Two-sided bounds on the ionization energies of HSeSeH

HSeSeH is a chain H–Se–Se–H with dihedral angle τ (0° is cis), with its middle bond along z. It has Se–H = 1.48 Å, Se–Se = 2.36 Å, ∠HSeSe = 97° and τ = 90°. Ĥ is the Coulomb Hamiltonian of 12 electrons (58 more are frozen) in 9 orbitals: 15b² 16a² 16b² 17a² 17b² 18a² of Hartree–Fock (RHF) in cc-pVDZ, and the 3 virtual combinations closest to the STO-3G space. Its rounded integrals define a finite-basis problem, not the continuum one. Energies are in eV, with totals counted from E(RHF) = −4800.795 Eh. The Fock levels are 15b −23.11 (82% on Se), 16a −14.90 (64% on Se), 16b −13.99 (72% on Se), 17a −11.85 (100% on Se), 17b −9.82 (96% on Se), 18a −9.77 (96% on Se), 18b 3.81 (100% on Se), 19a 8.82 (51% on H) and 19b 8.96 (51% on H). Percentages are uncertified weights of orbitals on sets of like atoms and, below, of vectors in excitations i → a of the RHF determinant (only the largest are listed).

ψ is the lowest of 1280 ¹A states (in C₂). Bound the vertical ionization energies I₁ ≤ I₂ ≤ …, counted within each symmetry, to ²A and ²B states of HSeSeH⁺ in the same orbitals, with trial spaces of up to n + 1 holes and n particles (1h, 2h1p, …) and sharp floors under higher levels. Bounds are rounded outwards. Widths are taken from the printed bounds; other table entries, intermediate steps and diagnostics use unrounded values.

As exceptions, the intervals for I + ε and comparisons between bounds come from the printed numbers. In the tables, the Ritz value θ₁ is an upper bound, and so is rounded up.

A converged Temple bound fixes ψ's energy at −1.3389. Counted from there, Ritz values θ_j are upper bounds on I_j. Let W be the Gram matrix of their residuals, with W₁₁ = σ₁². Let β_m be level m + 1, rounded down after an untimed diagonalization and proved by a Cholesky factorization, so that I_(m+1) ≥ β_m. If θ_m < β_m, the eigenvalues of the m×m matrix θ_j δ_jk − W_jk/√((β_m − θ_j)(β_m − θ_k)) are lower bounds on I₁ to I_m (Lehmann; Temple for m = 1).

²A has 3024 states, beginning with 90% 18a hole, 92% 17a hole, 91% 17b 18a → 18b and 80% 16a hole, and β₁ = 11.50, β₂ = 13.56 and β₃ = 14.32. The bare 18a hole has θ = 9.768 + 1.339, and 29% of its variance is from 2h1p terms; its largest part is 15% 16a 16b 18a → 19a 19b. At 3h2p, θ₁ = 9.179, θ₂ = 11.573, W₁₁ = 4.368, W₂₂ = 3.116 and |W₁₂| = 0.5368. Temple gives I₁ ≥ 9.179 − 4.368/(11.50 − 9.179) ≈ 7.29. For m = 2 the diagonal is 9.179 − 4.368/4.381 = 8.18 and 11.573 − 3.116/1.987 = 10.00, and the coupling 0.5368/√(4.381×1.987) = 0.182, so I₁ ≥ 8.16 and I₂ ≥ 10.02.
space | size | ms | θ₁ | σ₁ | I₁ ≥ (m = 1) | I₁ ≥ (m = 2) | I₁ ≥ (m = 3) | I₂ without β₁
1h | 3 | 42 | 11.11 | 7.07 | −117 | −103 | – | [−9.25, 13.19]
2h1p | 57 | 36 | 10.19 | 5.59 | −13.56 | −11.99 | – | [0.97, 12.44]
3h2p | 402 | 60 | 9.18 | 2.09 | 7.29 | 8.16 | – | [10.02, 11.58]
4h3p | 1302 | 620 | 9.12 | 1.22 | 8.49 | 8.77 | 8.82 | [11.18, 11.53]
5h4p | 2373 | 2700 | 9.086 | 0.277 | 9.054 | 9.068 | 9.071 | [11.493, 11.509]
6h5p | 2919 | 4800 | 9.0850 | 0.120 | 9.0788 | 9.0816 | 9.0821 | [11.5059, 11.5080]
At 6h5p, m = 3 is 2.1 times as tight as Temple.

²B has 3024 states, beginning with 90% 17b hole, 46% 17b² → 18b, 87% 16b hole and 32% 18a² → 18b, and β₁ = 12.78, β₂ = 13.31 and β₃ = 15.33. The bare 17b hole has θ = 9.821 + 1.339, and 28% of its variance is from 2h1p terms; its largest part is 14% 16a 16b 17b → 19a 19b. At 3h2p, Temple gives I₁ ≥ 9.213 − 2.103²/(12.78 − 9.213) ≈ 7.97.
space | size | ms | θ₁ | σ₁ | I₁ ≥ (m = 1) | I₁ ≥ (m = 2) | I₁ ≥ (m = 3) | I₃ without β₂
1h | 3 | 29 | 11.17 | 7.08 | −19.80 | – | – | ≤ 24.45
2h1p | 57 | 31 | 10.23 | 5.60 | −2.05 | – | −7.26 | [4.12, 14.18]
3h2p | 402 | 42 | 9.22 | 2.10 | 7.97 | – | −0.20 | [11.47, 13.58]
4h3p | 1302 | 370 | 9.15 | 1.22 | 8.73 | 8.78 | 8.90 | [12.90, 13.33]
5h4p | 2373 | 2400 | 9.118 | 0.279 | 9.096 | 9.098 | 9.104 | [13.288, 13.312]
6h5p | 2919 | 4100 | 9.1167 | 0.122 | 9.1125 | 9.1130 | 9.1142 | [13.3090, 13.3110]
At 6h5p, m = 3 is 1.7 times as tight as Temple. At 3h2p, m = 3 is 7.5 times looser than Temple.

The best bounds, including those from β, compare with Koopmans' theorem (ε is the Fock level, as rounded) as follows, for the distinct tabulated levels enclosed to within 2 eV:
state | largest part | I | width/I | Koopmans' −ε | I + ε
1 ²A | 90% 18a hole | [9.0821, 9.0850] | 0.032% | 9.77 | [−0.6879, −0.6850]
1 ²B | 90% 17b hole | [9.1142, 9.1167] | 0.027% | 9.82 | [−0.7058, −0.7033]
2 ²A | 92% 17a hole | [11.5059, 11.5080] | 0.018% | 11.85 | [−0.3441, −0.3420]
3 ²B | 87% 16b hole | [13.31, 13.3110] | 0.0075% | 13.99 | [−0.6800, −0.6790]